Barta's rule for spinless fermions on the complete bipartite graph of 3 + 3 sites

The bonds ⟨ij⟩ are 1–4, 1–5, 1–6, 2–4, 2–5, 2–6, 3–4, 3–5, 3–6. N fermions have H = Σ [V nᵢnⱼ − t(cᵢ†cⱼ + cⱼ†cᵢ)]. Does Barta's rule, that E₀ ≥ min Hψ/ψ for positive ψ, apply to the lowest level E₀ of the sector named? Enclose that level.
  (a) N = 3; t = 2; V = −1; even under the site swap (1 4)(2 5)(3 6) and odd under the site swap (1 4)(2 6)(3 5)
  (b) N = 3; t = 1; V = −4; even under the site swap (1 4)(2 5)(3 6) and odd under the site swap (1 4)(2 6)(3 5)
  (c) N = 3; t = 3; V = −4; even under the site swap (1 4)(2 5)(3 6) and odd under the site swap (1 4)(2 6)(3 5)

(a) Label each site by its occupation, and order the creation operators by site. A symmetry relabels them, and reordering gives a sign. The amplitudes (with their weights) are ψ₁ on 111000 (2), ψ₂ on 110100 (4), ψ₃ on 110010 (4), ψ₄ on 110001 (4), ψ₅ on 100011 (2), ψ₆ on 011010 (4). The weight w counts the configurations that share an amplitude, up to a sign. H is symmetric for the squared norm Σ wψ², and ⟨H⟩ = Σ wψ(Hψ)/Σ wψ². Now
  (Hψ)₁ = −4ψ₂ − 4ψ₃ − 4ψ₄ − 2ψ₅ − 4ψ₆
  (Hψ)₂ = −2ψ₁ − 2ψ₂ − 2ψ₃ + 2ψ₄
  (Hψ)₃ = −2ψ₁ − 2ψ₂ + 2ψ₅ − 2ψ₆
  (Hψ)₄ = −2ψ₁ + 2ψ₂ − 4ψ₄ − 2ψ₅ + 2ψ₆
  (Hψ)₅ = −2ψ₁ + 4ψ₃ − 4ψ₄ − 2ψ₅
  (Hψ)₆ = −2ψ₁ − 2ψ₃ + 2ψ₄ − 2ψ₆
The rule needs every off-diagonal element of H to be negative or zero. Around ψ₂ → ψ₁ → ψ₄ → ψ₂ the elements are −2, −4, 2. An odd number are positive, and changing the signs of amplitudes keeps the elements' product. So they cannot all be made negative, and the rule does not apply.

For an upper bound, ψ = (0, −1, −1, 2, 2, −1) has Hψ = (0, 8, 8, −16, −16, 8) and ⟨H⟩ = (−32 − 32 − 128 − 64 − 32)/(4 + 4 + 16 + 8 + 4) = −8.

Making every off-diagonal element negative can only lower E₀, as replacing ψ by |ψ| shows, and then the rule holds. That matrix maps (10, 5, 5, 8, 8, 5) to (−108, −56, −56, −88, −88, −56), so E₀ ≥ −56/5 = −11.2. Completing squares keeps the signs:
  ⟨ψ|H + 8|ψ⟩ = (8/3)(−ψ₁ + 3ψ₂ − ψ₃ + ψ₄)² + (4/3)(−ψ₁ + 2ψ₃ − 2ψ₄ + 3ψ₅)² + 8(−ψ₁ + ψ₃ + ψ₄ + ψ₆)² + 4ψ₁² + 16(ψ₃ − ψ₆)² ≥ 0,
so E₀ ≥ −8. The bounds meet, so E₀ = −8.

(b) Now
  (Hψ)₁ = −2ψ₂ − 2ψ₃ − 2ψ₄ − ψ₅ − 2ψ₆
  (Hψ)₂ = −ψ₁ − 8ψ₂ − ψ₃ + ψ₄
  (Hψ)₃ = −ψ₁ − ψ₂ − 7ψ₃ + ψ₅ − ψ₆
  (Hψ)₄ = −ψ₁ + ψ₂ − 9ψ₄ − ψ₅ + ψ₆
  (Hψ)₅ = −ψ₁ + 2ψ₃ − 2ψ₄ − 8ψ₅
  (Hψ)₆ = −ψ₁ − ψ₃ + ψ₄ − 8ψ₆
Around ψ₂ → ψ₁ → ψ₄ → ψ₂ the elements are −1, −2, 1, so again the rule does not apply.

For an upper bound, ψ = (0, −1, −1, 2, 2, −1) has Hψ = (0, 11, 11, −22, −22, 11) and ⟨H⟩ = (−44 − 44 − 176 − 88 − 44)/(4 + 4 + 16 + 8 + 4) = −11. Yet (1, 1, 1, 1, 1, 1) goes to (−9, −9, −9, −9, −9, −9), from which the rule would give the false E₀ ≥ −9.

With its off-diagonal elements made negative, H maps (4, 4, 4, 7, 7, 4) to (−45, −47, −47, −82, −82, −47), so E₀ ≥ −47/4 = −11.75. Better,
  ⟨ψ|H + 11|ψ⟩ = (4/3)(−ψ₁ + 3ψ₂ − ψ₃ + ψ₄)² + (2/3)(−ψ₁ + 2ψ₃ − 2ψ₄ + 3ψ₅)² + 4(−ψ₁ + ψ₃ + ψ₄ + ψ₆)² + 16ψ₁² + 8(ψ₃ − ψ₆)² ≥ 0,
so E₀ ≥ −11. The bounds meet, so E₀ = −11.

(c) Now
  (Hψ)₁ = −6ψ₂ − 6ψ₃ − 6ψ₄ − 3ψ₅ − 6ψ₆
  (Hψ)₂ = −3ψ₁ − 8ψ₂ − 3ψ₃ + 3ψ₄
  (Hψ)₃ = −3ψ₁ − 3ψ₂ − 5ψ₃ + 3ψ₅ − 3ψ₆
  (Hψ)₄ = −3ψ₁ + 3ψ₂ − 11ψ₄ − 3ψ₅ + 3ψ₆
  (Hψ)₅ = −3ψ₁ + 6ψ₃ − 6ψ₄ − 8ψ₅
  (Hψ)₆ = −3ψ₁ − 3ψ₃ + 3ψ₄ − 8ψ₆
Around ψ₂ → ψ₁ → ψ₄ → ψ₂ the elements are −3, −6, 3, so again the rule does not apply.

For an upper bound, ψ = (0, −1, −1, 2, 2, −1) has Hψ = (0, 17, 17, −34, −34, 17) and ⟨H⟩ = (−68 − 68 − 272 − 136 − 68)/(4 + 4 + 16 + 8 + 4) = −17. Yet (2, 1, 1, 1, 1, 1) goes to (−27, −14, −14, −14, −14, −14), from which the rule would give the false E₀ ≥ −14.

With its off-diagonal elements made negative, H maps (8, 5, 5, 8, 8, 5) to (−162, −103, −103, −166, −166, −103), so E₀ ≥ −83/4 = −20.75. Better,
  ⟨ψ|H + 17|ψ⟩ = 4(−ψ₁ + 3ψ₂ − ψ₃ + ψ₄)² + 2(−ψ₁ + 2ψ₃ − 2ψ₄ + 3ψ₅)² + 12(−ψ₁ + ψ₃ + ψ₄ + ψ₆)² + 16ψ₁² + 24(ψ₃ − ψ₆)² ≥ 0,
so E₀ ≥ −17. The bounds meet, so E₀ = −17.